Bounds on ground-state correlations in the spinless t–V model on the dimerized chain at n = 1/2

Spinless fermions move on an infinite one-dimensional lattice with sites A and B in each cell. Each cell's bonds, with the far end's cell offset in brackets, are of two types:
  α (strong): A–B, with t = 1, V = 0.5
  β (weak): B–A(1), with t = 0.3, V = 0.15
Each site has two bonds.

  H = Σ_bonds [−t T_ij + V q_i q_j],

with T_ij = c†_i c_j + h.c. and q_i = n_i − ½. There are n = 1/2 fermions per site, or 1 per cell, and e is the ground-state energy per site. What can be proved about ⟨q(B0) q(A1)⟩ and ⟨T(B0,A1)⟩ and about other local means, in any ground state averaged over the translations and point symmetries of H? Sites are named by position, so B1 is site B of cell 1.

Bounds and proved ranges are rounded outwards (lower ends down, upper ends up). Percentages come from the printed numbers.

Averaging also over the particle–hole symmetry changes none of the means bounded here. The state's expectation values (moments) have the given density, and obey four more kinds of constraint. Minimizing and maximizing a mean over all symmetric moments that do so is a semidefinite program, whose dual certifies the range.

Positivity: ⟨O†O⟩ ≥ 0 for every O on one bond, and for all linear combinations of the following. Operators are taken from windows: those of radius 0 to 15, counted in bonds, around the sites A0 B0 A1 B1 A2 B2 A3 B3 hold 8, 10, 12, 14, …, 36 and 38 sites. The largest supplies c_i. That of radius 6 supplies n_i; c†_i c_j; c_i c_j; q_i c_j; c†_i c_j c_k; q_i c_l. Here a pair i, j is a bond; a triple i, j, k is any three connected sites; l is two bonds from i. Adjoints are included. Positivity is also imposed for all O on the sites A0 B0 A1 B1 A2 B2. These involve 809 moments and give e ≥ −0.572041.

Energy: a ground state lies below every trial state. Uncorrelated sites, filled at random, have energy 0. A Hartree–Fock state with about equal densities on all sites gives e ≤ −0.571830. A matrix-product state of bond dimension 15 gives e ≤ −0.572039. So the moments' energy is held below −0.572039.

Stationarity: ⟨[H, O]⟩ = 0 for every number-conserving O. A search among O of low degree gave 18 independent equations with no new moments.

Stability: the state is a ground state of H − μN for some chemical potential μ, so ⟨O†[H − μN, O]⟩ ≥ 0. This is imposed for linear combinations of one-site operators from the window of radius 6. Particle–hole symmetry allows μ = 0, so they may add or remove particles. For Hermitian O it is the sum rule ⟨[O, [H, O]]⟩ ≥ 0:
  O = q(B0) gives ⟨T(A0,B0)⟩ + 0.3⟨T(B0,A1)⟩ ≥ 0.

The table has the proved ranges as constraints are added, and then as some are weakened again.
constraints | ⟨q(B0) q(A1)⟩ | ⟨T(B0,A1)⟩ | seconds
single bonds and energy | −0.2500 to 0.1746 | −0.0615 to 1.0000 | <0.1
positivity and energy | −0.0094 to −0.0086 | 0.1242 to 0.1270 | 7
+ stationarity | −0.0091 to −0.0089 | 0.1255 to 0.1257 | 7
+ stability | −0.0091 to −0.0089 | 0.1255 to 0.1257 | 6
no energy ceiling | −0.0100 to −0.0082 | 0.1248 to 0.1270 | 6
no energy ceiling and no stability | −0.2260 to 0.2500 | −0.6366 to 0.6413 | 5

With all constraints, the proved ranges are these, beside uncertified values.
mean | bonds apart | proved range | best trial state | mean field
⟨T(B0,A1)⟩ | 1 | 0.1255 to 0.1257 | 0.1256 | 0.1251
⟨T(A0,B0)⟩ | 1 | 0.9838 to 0.9839 | 0.9839 | 0.9844
⟨T(A0,B1)⟩ | 3 | −0.1216 to −0.1215 | −0.1216 | −0.1213
⟨T(B0,A2)⟩ | 3 | −0.0080 to −0.0078 | −0.0079 | −0.0078
⟨q(B0) q(A1)⟩ | 1 | −0.0091 to −0.0089 | −0.0090 | −0.0039
⟨q(A0) q(B0)⟩ | 1 | −0.2424 to −0.2423 | −0.2424 | −0.2423
⟨q(A0) q(A1)⟩ | 2 | 0.0049 to 0.0051 | 0.0050 | 0.0000
⟨q(B0) q(A2)⟩ | 3 | −0.0009 to 0.0001 | −0.0002 | −0.00002
⟨q(A0) q(B1)⟩ | 3 | −0.0086 to −0.0084 | −0.0085 | −0.0037
⟨q(A0) q(A2)⟩ | 4 | −0.0001 to 0.0009 | 0.0003 | 0.0000

The ranges prove, for instance, ⟨T(A0,B0)⟩ > ⟨T(B0,A1)⟩, ⟨q(B0) q(A1)⟩ > ⟨q(A0) q(B0)⟩ and ⟨q(B0) q(A2)⟩ > ⟨q(A0) q(B1)⟩. They exclude the mean-field value of ⟨T(B0,A1)⟩, ⟨T(A0,B0)⟩, ⟨T(A0,B1)⟩, ⟨q(B0) q(A1)⟩, ⟨q(A0) q(A1)⟩ and ⟨q(A0) q(B1)⟩. The energy itself is known to 0.00035% of the 0.572039 gained over the uncorrelated sites: −0.572041 ≤ e ≤ −0.572039.